17 free fermions in a polyomino of 15 squares

· A · B ·
· C D E F
G H I J ·
K L M · ·
N O · · ·

A to O are unit squares. Spinless fermions fill the lowest 17 levels λₙ of the continuum −∇² in their union, which has hard walls. Bound each level and the total energy. Do these levels obey Pólya's conjecture?

Bounds are rounded outwards (lower ones down, upper ones up), and the levels' ratios to Pólya's bound are rounded down. Gaps and percentages come from the printed bounds.

With area 15, the Li–Yau bound on the sum is 2π×17²/15 ≥ 121.0. Cutting the region into rectangles, and freeing each side that isn't entirely wall, lowers every level. A rectangle's levels are π² times the sum of (half-waves/length)² along x and y:

piece | size | hard on | levels/π²
A, B | 1×1 | left, right, top | 1 + (1/2)² = 5/4; too high: 1 + (3/2)² = 13/4
C | 1×1 | left | (1/2)² + 0 = 1/4; (1/2)² + 1 = 5/4; too high: (3/2)² + 0 = 9/4
DIM | 1×3 | bottom, top | 0 + (1/3)² = 1/9; 0 + (2/3)² = 4/9; 0 + 1 = 1; 1 + (1/3)² = 10/9; too high: 1 + (2/3)² = 13/9
EJ | 1×2 | bottom | 0 + (1/4)² = 1/16; 0 + (3/4)² = 9/16; 1 + (1/4)² = 17/16; too high: 0 + (5/4)² = 25/16
F | 1×1 | right, bottom, top | (1/2)² + 1 = 5/4; too high: (3/2)² + 1 = 13/4
GHKLNO | 2×3 | left, bottom | (1/4)² + (1/6)² = 13/144; (1/4)² + (1/2)² = 5/16; (3/4)² + (1/6)² = 85/144; (1/4)² + (5/6)² = 109/144; (3/4)² + (1/2)² = 13/16; too high: (3/4)² + (5/6)² = 181/144

Hard partitions raise every level:

piece | size | levels/π²
AC | 1×2 | 1 + (1/2)² = 5/4; 1 + 1 = 2; too high: 1 + (3/2)² = 13/4
B, F, M | 1×1 | 1 + 1 = 2; too high: 1 + 2² = 5
DEIJ | 2×2 | (1/2)² + (1/2)² = 1/2; (1/2)² + 1 = 5/4; 1 + (1/2)² = 5/4; 1 + 1 = 2; too high: (1/2)² + (3/2)² = 5/2
GHKLNO | 2×3 | (1/2)² + (1/3)² = 13/36; (1/2)² + (2/3)² = 25/36; 1 + (1/3)² = 10/9; (1/2)² + 1 = 5/4; 1 + (2/3)² = 13/9; 1 + 1 = 2; (1/2)² + (4/3)² = 73/36; (3/2)² + (1/3)² = 85/36; too high: (3/2)² + (2/3)² = 97/36

Crouzeix–Raviart levels μₙ on triangles of diameter at most h give 1/λₙ ≤ 1/μₙ + (0.1893h)² (Liu). This proves λ₂₀ ≥ 22.4, which lets the Lehmann–Goerisch method turn 19 piecewise polynomial Ritz functions into lower bounds. Level by level, there are four lower bounds and two upper ones:

n | ≥ cut | ≥ enclosing 5×5 box | ≥ Liu | ≥ Lehmann | ≤ Ritz | ≤ partitioned
1 | 0.61 | 0.78 | 2.02 | 2.04884 | 2.04886 | 3.57
2 | 0.89 | 1.97 | 3.44 | 3.46980 | 3.46981 | 4.94
3 | 1.09 | 1.97 | 5.23 | 5.29204 | 5.29207 | 6.86
4 | 2.46 | 3.15 | 6.46 | 6.54276 | 6.54280 | 10.97
5 | 3.08 | 3.94 | 6.94 | 7.02019 | 7.02022 | 12.34
6 | 4.38 | 3.94 | 8.70 | 8.83166 | 8.83172 | 12.34
7 | 5.55 | 5.13 | 10.29 | 10.43189 | 10.43195 | 12.34
8 | 5.82 | 5.13 | 11.25 | 11.41003 | 11.41009 | 12.34
9 | 7.47 | 6.71 | 11.33 | 11.48764 | 11.48770 | 14.26
10 | 8.01 | 6.71 | 12.87 | 13.05410 | 13.05417 | 19.74
11 | 9.86 | 7.10 | 13.71 | 13.92608 | 13.92617 | 19.74
12 | 10.48 | 7.89 | 14.29 | 14.52623 | 14.52634 | 19.74
13 | 10.96 | 7.89 | 14.90 | 15.13691 | 15.13702 | 19.74
14 | 12.33 | 9.86 | 16.67 | 16.95776 | 16.95794 | 19.74
15 | 12.33 | 9.86 | 17.81 | 18.14287 | 18.14341 | 19.74
16 | 12.33 | 10.26 | 18.31 | 18.65165 | 18.65224 | 20.02
17 | 12.33 | 10.26 | 19.35 | 19.73917 | 19.73922 | 23.31

Below, bracketing sums the cut and partitioned columns, and the finer Liu row and the last row sum theirs. The other rows are separate runs. Rows with a polynomial degree use Lehmann–Goerisch and Ritz, on meshes that are plain or graded towards the re-entrant corners. Liu's totals are compared with the last upper bound.

method | size | total ≥ | total ≤ | gap/upper | time
bracketing | 7 and 6 pieces | 119 | 252 | 53% | –
Liu, h = 0.50 | 338 edges | 160.9 | – | 18% | 40 ms
Liu, h = 0.13 | 5672 edges | 193.5 | – | 1.6% | 0.5 s
degree 2 | 99 functions | no bound, as Ritz value 19 is 24.00 | 212.9 | – | 5 ms
degree 3 | 238 functions | 191.2 | 197.9 | 3.4% | 30 ms
degree 3, graded | 952 functions | 195.8 | 197.0 | 0.61% | 60 ms
degree 5, graded | 4756 functions | 196.6696 | 196.6718 | 0.0011% | 0.3 s

Pólya's λₙ ≥ 4πn/15 holds for all 17: in order, the levels are at least 2.44, 2.07, 2.10, 1.95, 1.67, 1.75, 1.77, 1.70, 1.52, 1.55, 1.51, 1.44, 1.38, 1.44, 1.44, 1.39, 1.38 times as high. Summed, it would give 128.1, or 65% of the last upper bound.